Bottom of the lowest band, from local energies, in a tetragonal lattice with space group P4̄2m

A particle in the infinite continuum has H = −∇² + V, where

V = −0.8 C₁ + 0.6 C₂ + C₃
C₁ = cos z
C₂ = cos x + cos y
C₃ = sin x sin y sin z

The coordinates are the phases bᵢ·r of the cell's reciprocal basis, so ∇² = ∂x² + ∂y² + 0.75∂z², with energies in units of ħ²b₁²/2m. Reciprocal vectors G = (h, j, l) have integer entries, and |G|² = h² + j² + 0.75l². Bound the least energy E₀, which is measured from V's mean.

Bounds are rounded outwards (lower ones down, upper ones up). Percentages come from the printed numbers.

Term by term V ≥ −(0.8×1 + 0.6×2 + 1×1) = −3, and subdividing the cell proves V ≥ v = −2.01. To improve on E₀ ≥ −2.01, write H = (∇ + ∇S)†·(∇ + ∇S) + ε, with S real and periodic. Here ε = V + ∇²S − |∇S|² is the local energy of exp(−S). The first term is nonnegative and annihilates exp(−S), so min ε ≤ E₀ ≤ max ε (Barta).

Build S from C₁, C₂ and C₃. Each symmetrized wave C below has −∇²C = tC, so its coefficient in ∇Cᵢ·∇Cⱼ is that in CᵢCⱼ times (tᵢ + tⱼ − t)/2.

wave | t | size at most
C₁ | 0.75 | 1
C₂ | 1 | 2
C₃ | 2.75 | 1
C₄ = cos x cos z + cos y cos z | 1.75 | 2
C₅ = cos x cos y | 2 | 1
C₆ = cos 2z | 3 | 1
C₇ = cos 2x + cos 2y | 4 | 2
C₈ = sin x sin y sin 2z | 5 | 1
C₉ = sin 2x sin y sin z + sin x sin 2y sin z | 5.75 | 2
C₁₀ = cos 2x cos 2z + cos 2y cos 2z | 7 | 2
C₁₁ = cos 2x cos 2y | 8 | 1
C₁₂ = cos 2x cos 2y cos 2z | 11 | 1

C₁² = 1/2 + (1/2) C₆, so |∇C₁|² = 3/8 − (3/8) C₆
C₁C₂ = C₄, so ∇C₁·∇C₂ = 0
C₁C₃ = (1/2) C₈, so ∇C₁·∇C₃ = −(3/8) C₈
C₂² = 1 + 2 C₅ + (1/2) C₇, so |∇C₂|² = 1 − (1/2) C₇
C₂C₃ = (1/2) C₉, so ∇C₂·∇C₃ = −(1/2) C₉
C₃² = 1/8 − (1/8) C₆ − (1/8) C₇ + (1/8) C₁₀ + (1/8) C₁₁ − (1/8) C₁₂, so |∇C₃|² = 11/32 − (5/32) C₆ − (3/32) C₇ − (3/32) C₁₀ − (5/32) C₁₁ + (11/32) C₁₂

For S = s₁C₁ + s₂C₂ + s₃C₃, ε has mean −0.375 s₁² − s₂² − 0.34375 s₃², and its terms include C₁ times −0.8 − 0.75 s₁, C₂ times 0.6 − s₂ and C₃ times 1 − 2.75 s₃.

The coefficients −16/15, 0.6 and 4/11 would make ∇²S cancel V. Tuned for a term-by-term estimate, S = −0.32 C₁ + 0.32 C₂ + 0.36 C₃ gives
ε = −0.18535 − 0.56 C₁ + 0.28 C₂ + 0.01 C₃ + 0.05865 C₆ + 0.06335 C₇ − 0.0864 C₈ + 0.1152 C₉ + 0.01215 C₁₀ + 0.02025 C₁₁ − 0.04455 C₁₂.
The waves add up to at most 1.7213 in size, so E₀ ≥ −1.907.

Tuned for the true minimum, S = −0.57 C₁ + 0.37 C₂ + 0.24 C₃ gives
ε = −0.2785375 − 0.3725 C₁ + 0.23 C₂ + 0.34 C₃ + 0.1308375 C₆ + 0.07385 C₇ − 0.1026 C₈ + 0.0888 C₉ + 0.0054 C₁₀ + 0.009 C₁₁ − 0.0198 C₁₂.
At (π/2, π/2, 3π/2), ε ≈ −0.857, and subdivision proves −0.892 ≤ ε ≤ 0.84 everywhere.

Since min ε is concave in S, it can be maximized numerically, and then proved by subdivision. The listed waves join S in order of their terms' sizes in the last ε above. The shortfall is measured from the upper end of −0.65630 ≤ E₀ ≤ −0.65629, which Ritz's method and a Schur complement give in 636 fully symmetric functions (the ground state is positive, so it has that symmetry).

waves in S | rounded coefficients of C₁, C₂, C₃ | E₀ ≥ | relative shortfall | time
C₁, C₂ and C₃ | −0.56, 0.38, 0.24 | −0.889 | 35% | 84 ms
+ C₇, C₉ | −0.57, 0.49, 0.28 | −0.776 | 18% | 0.4 s
+ C₆, C₈, C₁₂ | −0.73, 0.50, 0.32 | −0.722 | 10% | 1.9 s
+ C₄, C₅, C₁₀, C₁₁ | −0.73, 0.49, 0.31 | −0.717 | 9.3% | 2.9 s
+ 12 more from the previous row's ε | −0.81, 0.53, 0.34 | −0.678 | 3.3% | 0.7 s
+ 24 more from the previous row's ε | −0.85, 0.54, 0.35 | −0.6638 | 1.1% | 1.7 s

Add one wave to C₁, C₂ and C₃ and optimize again, for six of the nine others. C₆ with a rounded coefficient of 0.026 gives E₀ ≥ −0.867 (removing 9.5% of the shortfall), C₇ with 0.018 gives −0.849 (17%), C₈ with −0.012 gives −0.880 (3.9%), C₉ with 0.0097 gives −0.867 (9.5%), C₁₀ with −0.0054 gives −0.870 (8.2%) and C₁₂ with 0.0071 gives −0.871 (7.7%).

Second-order perturbation theory gives −0.8²×(1/2)/0.75 − 0.6²×1/1 − 1²×(1/8)/2.75 ≈ −0.8321, which is provably too low, by about 27% of |E₀|.